Two-sided bounds on the three lowest Pᵉ levels of charges −2, −1, +6 with masses 1, 3, ∞

Particles 1, 2 and 3 have charges −2, −1, +6 and masses 1, 3, ∞, and move in continuous space. With ħ = 1,
H = p₁²/2 + p₂²/6 − 12/r₁ − 6/r₂ + 2/r₁₂,
where r₁ and r₂ are measured from particle 3.
The Pᵉ sector has L = 1 and even parity. It has no s orbitals, so its continuum starts at E∞ = −18, the 2p energy of the pair (1, 3). Enclose its lowest levels E₁ ≤ E₂ ≤ E₃, relative to the binding energies Bₖ = E∞ − Eₖ.

Bounds and the final ranges are rounded outwards (lower ends down, upper ends up). Gaps, shortfalls and percentages in the text come from the printed numbers, unless stated otherwise.

Dropping the repulsion. Removing the positive term 2/r₁₂ lowers every level and leaves the hydrogenic energies −72/n₁² − 54/n₂², of which those with both particles above 2p lie in the continuum. So E₁ ≥ −31.500 (2p2p), E₂ ≥ −24.000 (2p3p), E₃ ≥ −21.500 (3p2p) and E₄ ≥ −21.375 (2p4p). Particle 1's orbital is named first, and the two are coupled to L = 1. The radial functions begin 2p ∝ r₁ exp(−6r₁), 3p ∝ r₁(1 − 2r₁) exp(−4r₁), 2p ∝ r₂ exp(−9r₂), 3p ∝ r₂(1 − 3r₂) exp(−6r₂) and 4p ∝ r₂(1 − 4.5r₂ + 4.05r₂²) exp(−4.5r₂).

Bazley's projection. Part of the repulsion can be put back: summed over the lowest j of these states, Cauchy–Schwarz gives 1/r₁₂ ≥ Σ |m⟩(D⁻¹)ₘₙ⟨n| with Dₘₙ = ⟨m|r₁₂|n⟩. For 2p2p, 2p3p, 3p2p and 2p4p,
D ≈ [0.510, −0.0638, −0.128, −0.0237; −0.0638, 0.824, −0.0101, −0.180; −0.128, −0.0101, 1.09, −0.00440; −0.0237, −0.180, −0.00440, 1.36],
2D⁻¹ ≈ [4.09, 0.349, 0.484, 0.119; 0.349, 2.53, 0.0658, 0.341; 0.484, 0.0658, 1.89, 0.0233; 0.119, 0.341, 0.0233, 1.52],
whose diagonal keeps 88%, 88%, 82% and 84% of their mean repulsions 4.67, 2.86, 2.31 and 1.80. Adding such a matrix, unrounded, to the j energies and diagonalizing gives the bounds below, for some of the j tried. States left out keep their energies, and are named in brackets where they set a bound.
j | up to | E₁ ≥ | E₂ ≥ | E₃ ≥ | E₄ ≥
1 | 2p2p | −27.578 | −24.000 (2p3p) | −21.500 (3p2p) | −21.375 (2p4p)
2 | 2p3p | −27.555 | −21.533 | −21.500 (3p2p) | −21.375 (2p4p)
3 | 3p2p | −27.462 | −21.532 | −21.375 (2p4p) | −20.160 (2p5p)
4 | 2p4p | −27.457 | −21.525 | −20.160 (2p5p) | −19.790
5 | 2p5p | −27.455 | −21.521 | −19.829 | −19.563
13 | 2p13p | −27.452 | −21.515 | −19.826 | −19.563

Temple and Lehmann. Take the bound on E₄ as ρ = −19.563. No level lies between E₃ and ρ, so (H − E₃)(H + 19.563) ≥ 0. Any ψ with ⟨H⟩ < −19.563 and variance σ² then gives E₃ ≥ ⟨H⟩ − σ²/(−19.563 − ⟨H⟩). Temple's bound uses the third Rayleigh–Ritz function, and Lehmann's the function that maximizes the right-hand side, among
ψ = AP(Ω) exp(−6r₁ − 3.9r₂) + AP(Ω − 1) exp(−3.2r₁ − 9r₂) + AP(Ω − 2) exp(−6.9r₁ − 6.9r₂),
where wⱼ = xⱼ + iyⱼ, A = w₁z₂ − z₁w₂, and each P(n) is any polynomial of degree n in r₁, r₂, r₁₂ (absent for n < 0). For φ = A exp(−6r₁ − 3.9r₂), with θᵢ the angle at particle i,
Hφ/φ ≈ −20.535 − 3.4/r₂ + 2/r₁₂,
[H, r₁₂]φ/φ ≈ −8/(3r₁₂) + 6 cos θ₁ + 1.3 cos θ₂,
so a factor 1 + 0.75r₁₂ cancels φ's pole at r₁₂ = 0. The table gives the Ritz upper bound, that function's variance, the two lower bounds, and the gap from Lehmann to Ritz.
Ω | terms | Ritz | σ² | Temple | Lehmann | gap/B₃ | seconds
1 | 5 | −18.8 | 9.90 | – | – | – | 0.02
2 | 15 | −19.7444 | 0.427 | −22.1 | −20.52 | 0.44 | 0.04
3 | 34 | −19.7742 | 0.01792 | −19.860 | −19.805 | 0.017 | 0.09
4 | 65 | −19.77496 | 9.30e-4 | −19.7794 | −19.7775 | 0.0014 | 0.2
5 | 111 | −19.77497 | 8.73e-5 | −19.77539 | −19.77528 | 1.7e-4 | 0.5
6 | 175 | −19.7749761 | 1.503e-5 | −19.775048 | −19.775027 | 2.9e-5 | 1
7 | 260 | −19.7749762 | 3.87e-6 | −19.774995 | −19.774989 | 7.2e-6 | 4
Up to Ω = 1 the Ritz value exceeds −19.563, so no lower bound is given. At Ω = 2, by the unrounded values, Lehmann gives up about 0.036 in ⟨H⟩ to cut σ² from 0.427 to 0.117. Interval arithmetic certifies −19.774989 ≤ E₃ ≤ −19.7749762, and the upper bound gives the scale B₃ ≈ 1.775.

A certificate of 10 terms:
ψ = (1 − 0.25r₁ + 1.8r₁₂ + 9.8r₂² − 1.7r₂r₁₂ − 11r₂³) A exp(−6r₁ − 3.9r₂) + (−2.8r₁ − 0.52r₁₂) A exp(−3.2r₁ − 9r₂) + (−2.2 − 2.3r₁₂) A exp(−6.9r₁ − 6.9r₂)
has ⟨H⟩ ≈ −19.754 and σ² ≈ 0.0493. Subtracting 0.0493/0.191 gives E₃ ≥ −20.02, which is 0.14 B₃ short of the upper bound. Refitting without each term in turn, with unrounded coefficients, multiplies the shortfall by 1.8, 1.3, 2.4, 6.9, 2.1, 7.8, 4.5, 1.3, 1.9, 1.4. With so few terms the bound is still weaker than Bazley's −19.826.

Where the slack in E₃ is. By quadrature, each range of the larger distance holds these shares of the Ritz function's probability and variance:
max(r₁, r₂) | probability at Ω = 5 | σ² at Ω = 2 | σ² at Ω = 5
below 0.2 | < 0.1% | 15.7% | 19.6%
0.2 to 0.5 | 2.3% | 51.4% | 47.7%
0.5 to 2 | 74.0% | 30.4% | 30.3%
2 to 4 | 23.7% | 2.5% | 2.3%
above 4 | < 0.1% | < 0.1% | 0.1%

Level 2. The lower bound on E₃, rounded down, now serves as ρ = −19.78, with
ψ = AP(Ω) exp(−6r₁ − 6.8r₂) + AP(Ω − 1) exp(−5.6r₁ − 9r₂) + AP(Ω − 2) exp(−10r₁ − 10r₂). Its first term has Hφ/φ ≈ −25.707 − 1.47/r₂ + 2/r₁₂.
Ω | terms | Ritz | σ² | Temple | Lehmann | gap/B₂ | seconds
1 | 5 | −20.88 | 6.60 | −26.9 | −25.3 | 1.3 | 0.02
2 | 15 | −21.349 | 0.562 | −21.71 | −21.438 | 0.026 | 0.05
3 | 34 | −21.3713 | 0.0394 | −21.397 | −21.3758 | 0.0013 | 0.1
4 | 65 | −21.372205 | 0.00121 | −21.37297 | −21.37241 | 6.1e-5 | 0.3
5 | 111 | −21.3722244 | 6.01e-5 | −21.372263 | −21.372246 | 6.4e-6 | 0.7
6 | 175 | −21.3722248 | 6.37e-6 | −21.3722289 | −21.3722277 | 8.6e-7 | 2
7 | 260 | −21.37222489 | 1.18e-6 | −21.37222564 | −21.37222542 | 1.6e-7 | 4
At Ω = 2, by the unrounded values, Lehmann gives up about 0.033 in ⟨H⟩ to cut σ² from 0.562 to 0.187. So −21.37222542 ≤ E₂ ≤ −21.37222489, and the upper bound gives the scale B₂ ≈ 3.372.

A certificate of 9 terms:
ψ = (1 − 2.19r₂ + 2.04r₂² − 1.49r₂³ − 0.135r₂²r₁₂ − 0.0255r₁r₂r₁₂) A exp(−6r₁ − 6.8r₂) + (−0.906 + 0.358r₁ + 0.0409r₁₂) A exp(−5.6r₁ − 9r₂)
has ⟨H⟩ ≈ −21.3571 and σ² ≈ 0.101. Subtracting 0.101/1.5771 gives E₂ ≥ −21.422, which is 0.015 B₂ short of the upper bound. Refitted without each term in turn, the shortfall grows by factors of 1.9, 1.9, 1.8, 3.3, 4.5, 1.3, 1.7, 1.8, 3.7.

Uncertified moments of three trial functions for E₂, where a cusp is the mean logarithmic slope of ψ/A at contact:
function | Ritz, Ω = 2 | Lehmann, Ω = 2 | Ritz, Ω = 7
⟨r₁⟩ | 0.4246 | 0.4259 | 0.4302
⟨r₂⟩ | 0.8033 | 0.7535 | 0.8335
⟨r₁₂⟩ | 0.9349 | 0.8924 | 0.9677
⟨1/r₁₂⟩ | 1.229 | 1.301 | 1.196
cusp in r₁ (Kato's value: −6) | −6.043 | −6.021 | −6.000
cusp in r₂ (Kato's value: −9) | −8.226 | −9.095 | −9.000
cusp in r₁₂ (Kato's value: 0.75) | 0.507 | 0.527 | 0.740

Level 1. The lower bound on E₂, rounded down, now serves as ρ = −21.38, with
ψ = AP(Ω) exp(−6r₁ − 9.4r₂) + AP(Ω − 1) exp(−16r₁ − 16r₂). Its first term has Hφ/φ ≈ −32.727 + 4/(15r₂) + 2/r₁₂.
Ω | terms | Ritz | σ² | Temple | Lehmann | gap/B₁ | seconds
0 | 1 | −26.73 | 6.87 | −28.1 | −28.1 | 0.15 | 0.02
1 | 5 | −27.058 | 0.666 | −27.18 | −27.114 | 0.0062 | 0.02
2 | 14 | −27.0747 | 0.0452 | −27.0827 | −27.0794 | 5.2e-4 | 0.03
3 | 30 | −27.075279 | 0.00350 | −27.07590 | −27.07568 | 4.4e-5 | 0.07
4 | 55 | −27.075306 | 3.88e-4 | −27.075375 | −27.075353 | 5.2e-6 | 0.2
6 | 140 | −27.07530831 | 4.90e-6 | −27.07530918 | −27.07530883 | 5.7e-8 | 1
So −27.07530883 ≤ E₁ ≤ −27.07530831, and the upper bound gives the scale B₁ ≈ 9.075.

A certificate of 8 terms:
ψ = (1 + 0.27r₂ + 0.69r₁₂ + 1.8r₂² + 0.51r₁² − 0.22r₁₂² − 1.5r₁r₂² + 0.81r₁r₂r₁₂) A exp(−6r₁ − 9.4r₂)
has ⟨H⟩ ≈ −27.07273 and σ² ≈ 0.0463. Subtracting 0.0463/5.69273 gives E₁ ≥ −27.0809, which is 6.2e-4 B₁ short of the upper bound. Refitted without each term in turn, the shortfall grows by factors of 260, 1.7, 26, 3.5, 5.3, 2.0, 2.6, 2.2.

Lehmann's bound on E₁ at Ω = 4, with other proved values of ρ, each rounded down, and its shortfall from the upper bound −27.07530831:
level that ρ bounds, and how | ρ | E₁ ≥ | shortfall/B₁
E₂, no repulsion | −24 | −27.075393 | 9.3e-6
E₂, Bazley, j = 13 | −21.52 | −27.075354 | 5.0e-6
E₂, as above | −21.38 | −27.075353 | 4.9e-6
Lehmann's method can also skip a level. Bazley gives E₃ ≥ −19.83, and if (H − E)(H + 19.83) is negative on a two-dimensional space, then two levels lie in between, so E₁ > E. At Ω = 4 that gives E₁ ≥ −27.075343, and cuts the shortfall from 4.9e-6 to 3.8e-6 B₁.
Taking E∞ for ρ, as if no level lay between, would return −19.5, which exceeds the upper bound and is false.

Bazley's slack. At j = 13, with an eigenvector of about 0.996 2p2p − 0.062 3p2p − 0.059 2p3p − 0.016 2p4p + …, the bound E₁ ≥ −27.452 falls short of the best upper bound by 0.042 B₁. By the unrounded bounds, adding the single state 3p3p recovers 0.51% of the shortfall, 3d3d 4.4%, 3p4p 0.075%, 3d4d 0.68%, 4p3p 0.059% and 4d3d 0.96%. These gains needn't add, and these states together recover 8.6%.

What follows. Far out, particle 2 feels −4/r and has reduced mass 3, so B = 24/ν² defines an effective quantum number ν. The last 3 columns show how far each lower bound falls short of the best upper one, divided by that level's scale.
k | Bₖ | ν | no repulsion | Bazley | Lehmann
1 | 9.07530831 to 9.07530883 | 1.626 to 1.627 | 0.49 | 0.042 | 5.7e-8
2 | 3.37222489 to 3.37222542 | 2.667 to 2.668 | 0.78 | 0.042 | 1.6e-7
3 | 1.7749762 to 1.7749890 | 3.677 to 3.678 | 0.97 | 0.029 | 7.2e-6